Ground-state positivity for a cluster–Ising model on a triangle

Each site has a spin ½ with Pauli matrices X, Y, Z, and a string is a product of these. Without a trial state, bound ⟨O⟩ from below in every ground state, for
  (a) H = −2X₁Z₂Z₃ − 2Z₁X₂Z₃ − 2Z₁Z₂X₃ + X₁X₂ + X₁X₃ + X₂X₃
    O = X₁Z₂Z₃
  (b) H = −2X₁Z₂Z₃ − 2Z₁X₂Z₃ − 2Z₁Z₂X₃ − X₁X₂ − X₁X₃ − X₂X₃
    O = X₁X₃
  (c) H = −4X₁Z₂Z₃ − 4Z₁X₂Z₃ − 4Z₁Z₂X₃ + Z₁Z₂ + Z₁Z₃ + Z₂Z₃
    O = X₁Z₂Z₃

Lower bounds are rounded down. Percentages come from the rounded numbers as printed.

(a) No operator A can lower a ground state's energy E₀, so ⟨A†[H, A]⟩ = ⟨A†(H − E₀)A⟩ ≥ 0. Write Re for the Hermitian part. Squares have nonnegative means in any state. A commutator with H has mean 0 in any eigenstate. Take
  A₁ = 7Z₁ − 9iY₁Z₂Z₃
    [H, A₁] = 28iY₁Z₂Z₃ − 36Z₁ − 14iY₁X₂ − 14iY₁X₃
    Re(A₁†[H, A₁]) = −504 + 520X₁Z₂Z₃ − 98X₁X₂ − 98X₁X₃
  A₂ = 9X₃ + 7iZ₁X₂Y₃ + X₁
    [H, A₂] = −36iX₁Z₂Y₃ − 28Y₁Y₂X₃ − 36iZ₁X₂Y₃ − 28X₃ − 4iY₁X₂Z₃ − 4iY₁Z₂X₃ + 14Y₁Y₃ − 14Z₁Z₃
    Re(A₂†[H, A₂]) = −504 + 520X₁Z₂Z₃ − 504Y₁Y₂ + 524Z₁X₂Z₃ − 72Y₁X₂Y₃ + 4Z₁Z₂X₃ − 98X₁X₂ − 98X₂X₃ − 56X₁X₃
  A₃ = 10 − 10X₁Z₂Z₃ − 2Z₁X₂Z₃ + 3X₁X₃ + 3Y₁Y₂ − 5iY₂Z₃ + X₁Y₂Y₃
    A₃†A₃ = 248 − 212X₁Z₂Z₃ − 100Z₁X₂Z₃ + 70X₁X₃ + 100Y₁Y₂ − 10X₁Y₂Y₃ + 100X₁X₂ + 20X₂X₃ + 12Y₁X₂Y₃ − 20Z₁Z₂
  i[H, Y₂Z₃]/2 = −2X₁X₂ + 2Z₁Z₂ − X₁Z₂Z₃ + X₁Y₂Y₃, whose mean is 0
Let W = 3Re(A₁†[H, A₁]) + Re(A₂†[H, A₂]) + 5A₃†A₃ + 50(i[H, Y₂Z₃]/2), and compare it with O term by term:
operator | coefficient in W | in 970·O
X₁Z₂Z₃ | 3·520 + 520 + 5·(−212) + 50·(−1) = 970 | 970
X₁X₂ | 3·(−98) − 98 + 5·100 + 50·(−2) = 8 | 0
X₁X₃ | 3·(−98) − 56 + 5·70 = 0 | 0
Y₁Y₂ | −504 + 5·100 = −4 | 0
Z₁X₂Z₃ | 524 + 5·(−100) = 24 | 0
Y₁X₂Y₃ | −72 + 5·12 = −12 | 0
Z₁Z₂X₃ | 4 | 0
X₂X₃ | −98 + 5·20 = 2 | 0
X₁Y₂Y₃ | 5·(−10) + 50 = 0 | 0
Z₁Z₂ | 5·(−20) + 50·2 = 0 | 0
1 | 3·(−504) − 504 + 5·248 = −776 | 0
So 970·O = W + 776 − 8X₁X₂ + 4Y₁Y₂ − 24Z₁X₂Z₃ + 12Y₁X₂Y₃ − 4Z₁Z₂X₃ − 2X₂X₃. As ⟨W⟩ ≥ 0 and no string's mean exceeds 1 in size, ⟨O⟩ ≥ (776 − 8 − 4 − 24 − 12 − 4 − 2)/970 = 361/485 ≥ 0.7443.

Numerically (uncertified) the mean is 0.963, of which the bound proves 77%.

(b) Take
  A₁ = 9X₁Z₂Z₃ − 3iZ₂Y₃ − 2Y₁Y₃ − 2iY₂Z₃
    [H, A₁] = 12X₁X₃ + 8X₁X₂ − 8Z₁Z₂ − 12Z₁Z₃ − 10X₁Z₂Z₃ + 4iZ₁X₂Y₃ + 18iY₂Z₃ + 10X₁Y₂Y₃ + 18iZ₂Y₃ + 4iY₁X₂Z₃
    Re(A₁†[H, A₁]) = −180 + 52X₁Z₂Z₃ + 16Z₁X₂Z₃ + 64Z₁Z₂X₃ + 84Y₁Y₂X₃ + 220X₁X₂ − 172X₂X₃ + 188X₁X₃ + 24Z₁Z₃ − 48X₁Y₂Y₃
  A₂ = 6Z₁Z₂X₃ − iY₁Z₂ − 2iZ₁Y₂
    [H, A₂] = −4Z₁Z₃ − 8Z₂Z₃ + 4X₁X₃ + 8X₂X₃ + 6Y₁Y₂X₃ + 12iZ₁Y₂ + 12iY₁Z₂ − 6Z₁Z₂X₃
    Re(A₂†[H, A₂]) = −72 + 4X₁Z₂Z₃ + 16Z₁X₂Z₃ + 20Z₁Z₂X₃ − 72X₁X₂ + 90X₂X₃ + 90X₁X₃ − 16Y₁Y₂X₃
  A₃ = 8 − 2Z₁X₂Z₃ − 5Z₁Z₂X₃ − 3X₂X₃
    A₃² = 102 − 32Z₁X₂Z₃ − 80Z₁Z₂X₃ − 48X₂X₃ + 20Y₂Y₃
  i[H, Z₂Y₃]/2 = −2X₁X₃ + 2Z₁Z₃ − X₁Y₂Y₃ + X₁Z₂Z₃, whose mean is 0
  i[H, Y₁Z₂]/2 = 2Z₁Z₃ − 2X₁X₃ + Z₁Z₂X₃ − Y₁Y₂X₃, whose mean is 0
Let W = Re(A₁†[H, A₁]) + 3Re(A₂†[H, A₂]) + 2A₃² − 48(i[H, Z₂Y₃]/2) + 36(i[H, Y₁Z₂]/2):
operator | in W | in 482·O
X₁X₃ | 188 + 3·90 − 48·(−2) + 36·(−2) = 482 | 482
X₁Z₂Z₃ | 52 + 3·4 − 48 = 16 | 0
Z₁X₂Z₃ | 16 + 3·16 + 2·(−32) = 0 | 0
Z₁Z₂X₃ | 64 + 3·20 + 2·(−80) + 36 = 0 | 0
Y₁Y₂X₃ | 84 + 3·(−16) + 36·(−1) = 0 | 0
X₁X₂ | 220 + 3·(−72) = 4 | 0
X₂X₃ | −172 + 3·90 + 2·(−48) = 2 | 0
Z₁Z₃ | 24 − 48·2 + 36·2 = 0 | 0
X₁Y₂Y₃ | −48 − 48·(−1) = 0 | 0
Y₂Y₃ | 2·20 = 40 | 0
1 | −180 + 3·(−72) + 2·102 = −192 | 0
So 482·O = W + 192 − 16X₁Z₂Z₃ − 4X₁X₂ − 2X₂X₃ − 40Y₂Y₃. Thus ⟨O⟩ ≥ (192 − 16 − 4 − 2 − 40)/482 = 65/241 ≥ 0.2697.

Numerically the mean is 0.333, of which the bound proves 81%.

(c) Take
  A₁ = 7Z₁ − 6iY₁Z₂Z₃
    [H, A₁] = 56iY₁Z₂Z₃ − 48Z₁ − 12X₁Z₃ − 12X₁Z₂
    Re(A₁†[H, A₁]) = −672 + 680X₁Z₂Z₃ − 72Z₁Z₂ − 72Z₁Z₃
  A₂ = 8X₂ + 3iX₁Y₂Z₃ + 5iZ₁Y₂X₃ − 4Z₁X₂Z₃
    [H, A₂] = −64iX₁Y₂Z₃ − 64X₂ − 64Y₁X₂Y₃ − 6Y₁Y₂ − 64iZ₁Y₂X₃ − 10Y₂Y₃ + 8iZ₁Y₂ + 10X₂X₃ + 8iY₂Z₃ + 6X₁X₂
    Re(A₂†[H, A₂]) = −1024 + 1048X₁Z₂Z₃ − 1024Y₁Y₃ + 1064Z₁Z₂X₃ − 82Z₁Z₂ + 120X₃ + 188Z₁Z₃ + 72X₁ − 196X₁X₃ − 50Z₂Z₃
  A₃ = 6 − 5X₁Z₂Z₃ − 3Z₁Z₂X₃ + Z₁Z₂ + Z₁Z₃ + 2Y₁Y₃
    A₃² = 76 − 72X₁Z₂Z₃ − 56Z₁Z₂X₃ + 12Z₁Z₂ + 12Z₁Z₃ + 54Y₁Y₃ − 6X₃ + 2Z₂Z₃ − 4X₁X₃
  i[H, Y₁Z₂]/2 = 4Z₁Z₃ − 4X₁X₃ + X₁ + X₁Z₂Z₃, whose mean is 0
Let W = 2Re(A₁†[H, A₁]) + Re(A₂†[H, A₂]) + 19A₃² − 68(i[H, Y₁Z₂]/2):
operator | in W | in 972·O
X₁Z₂Z₃ | 2·680 + 1048 + 19·(−72) − 68 = 972 | 972
Z₁Z₂ | 2·(−72) − 82 + 19·12 = 2 | 0
Z₁Z₃ | 2·(−72) + 188 + 19·12 − 68·4 = 0 | 0
Y₁Y₃ | −1024 + 19·54 = 2 | 0
Z₁Z₂X₃ | 1064 + 19·(−56) = 0 | 0
X₃ | 120 + 19·(−6) = 6 | 0
X₁ | 72 − 68 = 4 | 0
X₁X₃ | −196 + 19·(−4) − 68·(−4) = 0 | 0
Z₂Z₃ | −50 + 19·2 = −12 | 0
1 | 2·(−672) − 1024 + 19·76 = −924 | 0
So 972·O = W + 924 − 2Z₁Z₂ − 2Y₁Y₃ − 6X₃ − 4X₁ + 12Z₂Z₃. Thus ⟨O⟩ ≥ (924 − 2 − 2 − 6 − 4 − 12)/972 = 449/486 ≥ 0.9238.

Numerically the mean is 0.988, of which the bound proves 94%.